Anticommuting sets for the XY model in a field on a star with three arms

Each site has a spin ½ with Pauli matrices X, Y, Z, and a string is a product of these. Enclose the lowest eigenvalue E₀ of
  (a) H = −X₁X₂ − X₁X₃ − X₁X₄ + Y₁Y₂ + Y₁Y₃ − Y₁Y₄ − Z₁ − Z₂ − Z₃ − Z₄
  (b) H = 2X₁X₂ + 2X₁X₃ + 2X₁X₄ + 4Y₁Y₂ + 4Y₁Y₃ + 4Y₁Y₄ − X₁ − 4X₂ − 4X₃ − 4X₄

Bounds are rounded outwards (lower ones down, upper ones up). Percentages come from the rounded numbers as printed.

(a) Giving each term its own lowest eigenvalue, E₀ ≥ −10. These terms anticommute:
  X₁X₂ with Y₁Y₃, Y₁Y₄, Z₁, Z₂
  X₁X₃ with Y₁Y₂, Y₁Y₄, Z₁, Z₃
  X₁X₄ with Y₁Y₂, Y₁Y₃, Z₁, Z₄
  Y₁Y₂ with Z₁, Z₂
  Y₁Y₃ with Z₁, Z₃
  Y₁Y₄ with Z₁, Z₄
A sum Σ aP of mutually anticommuting strings squares to Σ a², so it is at least −√(Σ a²). Splitting the terms into such groups,
  −Z₁ − X₁X₂ + Y₁Y₃ ≥ −√(1 + 1 + 1) = −√3
  Y₁Y₂ − X₁X₄ ≥ −√(1 + 1) = −√2
  −X₁X₃ − Z₃ ≥ −√(1 + 1) = −√2
  −Z₄ − Y₁Y₄ ≥ −√(1 + 1) = −√2
  −Z₂ ≥ −1
and E₀ ≥ −1 − 3√2 − √3 ≥ −6.9747.

Putting a = ⟨P⟩ gives Σ⟨P⟩² ≤ 1 on any such set. These inequalities can be added with weights, even where the sets overlap. The weighted sets
  4 × {X₁X₂, Z₂}
  3 × {X₁X₃, Y₁Y₂, Z₁}
  2 × {X₁X₃, Z₃}
  2 × {Y₁Y₃, Z₃}
  2 × {X₁X₄, Y₁Y₂, Z₁}
  3 × {X₁X₄, Y₁Y₃, Z₁}
  1 × {X₁X₂, Y₁Y₄, Z₁}
  4 × {Y₁Y₄, Z₄}
add up to 5⟨X₁X₂⟩² + 5⟨X₁X₃⟩² + 5⟨X₁X₄⟩² + 5⟨Y₁Y₂⟩² + 5⟨Y₁Y₃⟩² + 5⟨Y₁Y₄⟩² + 9⟨Z₁⟩² + 4⟨Z₂⟩² + 4⟨Z₃⟩² + 4⟨Z₄⟩² ≤ 21. By Cauchy–Schwarz, with each squared coupling divided by its coefficient in that sum,
  ⟨H⟩² ≤ 21·(1/5 + 1/5 + 1/5 + 1/5 + 1/5 + 1/5 + 1/9 + 1/4 + 1/4 + 1/4) = 2597/60,
so E₀ ≥ −6.5791.

For an upper bound, take these blocks side by side (unnormalized, with Z = 1 on ↑):
  3|↑↑↑⟩ + |↓↑↓⟩ + |↓↓↑⟩ on sites 1, 2 and 3, with ⟨X₁⟩ = ⟨Y₁⟩ = 0, ⟨Z₁⟩ = 7/11, ⟨Z₂⟩ = ⟨Z₃⟩ = 9/11, ⟨X₁X₂⟩ = ⟨X₁X₃⟩ = 6/11, ⟨Y₁Y₂⟩ = ⟨Y₁Y₃⟩ = −6/11
  |↑⟩ on site 4, with ⟨X₄⟩ = ⟨Y₄⟩ = 0, ⟨Z₄⟩ = 1
A term's mean is the product of its parts' means in the blocks. This gives ⟨H⟩ = −6/11 − 6/11 − 6/11 − 6/11 − 7/11 − 9/11 − 9/11 − 1 = −60/11 ≤ −5.4545.

Hence −6.5791 ≤ E₀ ≤ −5.4545, a gap of 21% of the trial energy's depth below the spectrum's mean (at 0). Numerically (uncertified) E₀ ≈ −5.6569, so the lower bound has 82% of the slack. In the numerical ground state the sets have Σ⟨P⟩² ≈ 0.87, 0.99, 0.87, 0.87, 0.66, 0.66, 0.66, 0.87. Equality in the bound would need, among other things, ⟨X₁X₄⟩ ≈ 0.64, ⟨Y₁Y₄⟩ ≈ 0.64 and ⟨Z₂⟩ ≈ 0.80, where that state has 0.20, 0.20 and 0.71.

(b) Term by term, E₀ ≥ −31. These terms anticommute:
  X₁X₂ with Y₁Y₃, Y₁Y₄
  X₁X₃ with Y₁Y₂, Y₁Y₄
  X₁X₄ with Y₁Y₂, Y₁Y₃
  Y₁Y₂ with X₁, X₂
  Y₁Y₃ with X₁, X₃
  Y₁Y₄ with X₁, X₄
Grouping the terms,
  −4X₂ + 4Y₁Y₂ ≥ −√(16 + 16) = −4√2
  −4X₃ + 4Y₁Y₃ ≥ −√(16 + 16) = −4√2
  −4X₄ + 4Y₁Y₄ ≥ −√(16 + 16) = −4√2
  −X₁ + 2X₁X₂ + 2X₁X₃ + 2X₁X₄ ≥ −7 (term by term)
and E₀ ≥ −7 − 12√2 ≥ −23.9706.

The weighted sets
  1 × {Y₁Y₂, X₁}
  4 × {Y₁Y₂, X₂}
  1 × {X₁X₃, Y₁Y₂}
  4 × {Y₁Y₃, X₃}
  2 × {X₁X₄, Y₁Y₃}
  2 × {X₁X₂, Y₁Y₄}
  1 × {X₁X₃, Y₁Y₄}
  4 × {Y₁Y₄, X₄}
add up to 2⟨X₁X₂⟩² + 2⟨X₁X₃⟩² + 2⟨X₁X₄⟩² + 6⟨Y₁Y₂⟩² + 6⟨Y₁Y₃⟩² + 7⟨Y₁Y₄⟩² + ⟨X₁⟩² + 4⟨X₂⟩² + 4⟨X₃⟩² + 4⟨X₄⟩² ≤ 19. By Cauchy–Schwarz,
  ⟨H⟩² ≤ 19·(4/2 + 4/2 + 4/2 + 16/6 + 16/6 + 16/7 + 1 + 16/4 + 16/4 + 16/4) = 10621/21,
so E₀ ≥ −22.4892.

For an upper bound, start from the state with X₁X₂ = Y₁Y₂ = −1, X₃ = X₄ = 1. With c = cos θ and s = sin θ, U = exp(iθG/2) has U†PU = cP + i·sPG if P anticommutes with G. Apply U in turn for
  G = Z₁Y₂, c₁ = 3/5, s₁ = 4/5
  G = Y₁Z₄, c₂ = 15/17, s₂ = 8/17
  G = Y₁Z₃, c₃ = 15/17, s₃ = 8/17
Only products of the fixed strings have nonzero means in the starting state, so ⟨X₁X₂⟩ = −c₂c₃ = −225/289, ⟨X₁X₃⟩ = −s₁c₂ = −12/17, ⟨X₁X₄⟩ = −s₁c₃ = −12/17, ⟨Y₁Y₂⟩ = −c₁ = −3/5, ⟨Y₁Y₃⟩ = −s₃ = −8/17, ⟨Y₁Y₄⟩ = −s₂ = −8/17, ⟨X₁⟩ = −s₁c₂c₃ = −180/289, ⟨X₂⟩ = s₁ = 4/5, ⟨X₃⟩ = c₃ = 15/17, ⟨X₄⟩ = c₂ = 15/17. This gives ⟨H⟩ = 2·(−225/289) + 2·(−12/17) + 2·(−12/17) + 4·(−3/5) + 4·(−8/17) + 4·(−8/17) + 180/289 − 4·(4/5) − 4·(15/17) − 4·(15/17) ≤ −20.1813.

Hence −22.4892 ≤ E₀ ≤ −20.1813, a gap of 11% of the trial energy's depth below the spectrum's mean (at 0). Numerically E₀ ≈ −20.2578, so the lower bound has 97% of the slack. In the ground state the sets have Σ⟨P⟩² ≈ 0.68, 1.00, 0.81, 1.00, 0.81, 0.81, 0.81, 1.00. Equality in the bound would need, among other things, ⟨X₁⟩ ≈ 0.84, ⟨X₁X₂⟩ ≈ −0.84 and ⟨X₁X₃⟩ ≈ −0.84, where that state has −0.64, −0.74 and −0.74.